A lower bound from overlapping impurity models for a 3×3 torus in the Hubbard model

The nine sites have one orbital each, and the 18 bonds are 1–2–3, 4–5–6, 7–8–9, 1–3, 1–4, 1–7, 2–5, 2–8, 3–6, 3–9, 4–6, 4–7, 5–8, 6–9 and 7–9. The Hamiltonian is H = −t Σ hᵢⱼ + U Σ nᵢ↑nᵢ↓, where hᵢⱼ = Σσ (c†ᵢσ cⱼσ + h.c.) hops along a bond. Here t = 1 and U = 3, so energies are in units of t.

We bound E₀, the lowest energy of this finite lattice model with seven electrons, by writing H as small impurity models plus free electrons.

Bounds are rounded outwards (lower ones down, upper ones up). Gaps and their percentages come from the printed numbers.

The one-electron levels are −4, −1 (four times) and 2 (four times), so seven free electrons leave an open shell, with five in the four orbitals at −1. The best determinant found, with Sᶻ = 3/2, gives −9.814 and a Lanczos vector of spin 3/2 over 10,584 determinants gives E₀ ≤ −10.347. The difference, 0.533, serves as the correlation energy.

Let P be the spin-summed density matrix of free electrons at a temperature τ. For τ = 0.1, the best of seven tried for single sites, the chemical potential is −0.95 and the occupations, each rounded from its full value, are over 1.99, 1.25 (×4) and under 0.01 (×4). In P, site i is tied to just one other orbital, its bath fᵢ ∝ Σ Pᵢⱼcⱼ over j ≠ i. Since 3n↑n↓ = 1.5(n − 1)² + 1.5(n − 1), we take from H, for each site, the two-orbital piece 1.5(nᵢ − 1)² − vΣσ(c†ᵢσfᵢσ + h.c.) + a(nᵢ − 1) + b(Σσ f†ᵢσfᵢσ − 1), with fᵢ normalized. What remains has no interaction, and the lowest energies of all the parts add up to a lower bound, although the fᵢ overlap. A piece's lowest energy is taken over all electron numbers. Below, fᵢ is row i of 100P, rounded and without its smallest entries, for the first of the equivalent sites; v, a and b are tuned; and the slack is the piece's mean in the symmetry-averaged trial state less its bound.

sites | fᵢ ∝ | v | a | b | energy ≥ | slack
1, 2, 3, 4, 5, 6, 7, 8, 9 | 36c₂ + 36c₃ + 36c₄ + 36c₇ − 6c₅ − 6c₆ − 6c₈ − 6c₉ | 0.76 | 1.31 | 0.53 | −1.0160 | 0.144

The 9 pieces add up to at least −9.144. H's one-body matrix less theirs has eigenvalues e = −4.2436, −1.5396 (four times) and −1.5395 (four times), and the remainder is Σ e(n − 1) over those orbitals, plus (U/2)(7 − 9) = −3. With 7 electrons Σ e(n − 1) is at least 0.374, so E₀ ≥ −3 + 0.374 − 9.144 = −11.77. The 9 pieces' slacks add up to 1.296, which is 91% of the 1.423 between this and the upper bound.

With P unrounded, τ sets how far the baths reach. A piece can also be a bond with its baths (orthogonalized to it and each other), any one-body terms and tuned shares of U. Each bound is found and verified in about 0.04 s for sites and 0.2 s for bonds, and gaps are shares of the correlation energy.

τ | neighbours' share of Σ Pᵢⱼ², i ≠ j | E₀ ≥ from 9 sites | gap | E₀ ≥ from 18 bonds | gap
0.1 | 98% | −11.814 | 275% | −11.371 | 192%
0.2 | 98% | −11.814 | 275% | −11.371 | 192%
0.3 | 98% | −11.814 | 275% | −11.371 | 192%
0.5 | 98% | −11.837 | 280% | −11.376 | 193%
0.7 | 98% | −11.928 | 297% | −11.396 | 197%
1 | 99% | −12.126 | 334% | −11.434 | 204%
2 | >99.9% | −12.444 | 393% | −11.425 | 202%

At τ = 0.1, the 42 connected triples with their baths (up to six orbitals, 9.3 s) give E₀ ≥ −10.845, a gap of 93%. Without baths, the bounds and gaps are −13.001 (498%) for sites, −12.882 (476%) for bonds, −12.715 (444%) for triples and −11.788 (270%) for connected sets of four. At best, −10.845 ≤ E₀ ≤ −10.347. At other U, the best of those temperatures give:

U | best determinant | E₀ ≤ | τ | E₀ ≥ from sites | gap | τ | E₀ ≥ from bonds | gap
0.5 | −12.4475 | −12.4634 | 0.1 | −12.8023 | 2131% | 0.3 | −12.6350 | 1079%
1 | −11.901 | −11.965 | 0.1 | −12.605 | 1000% | 0.1 | −12.311 | 541%
2 | −10.834 | −11.083 | 0.1 | −12.209 | 452% | 0.1 | −11.776 | 278%
4 | −8.867 | −9.739 | 0.1 | −11.470 | 199% | 0.1 | −11.064 | 152%
8 | −6.531 | −8.241 | 0.1 | −10.799 | 150% | 2 | −10.205 | 115%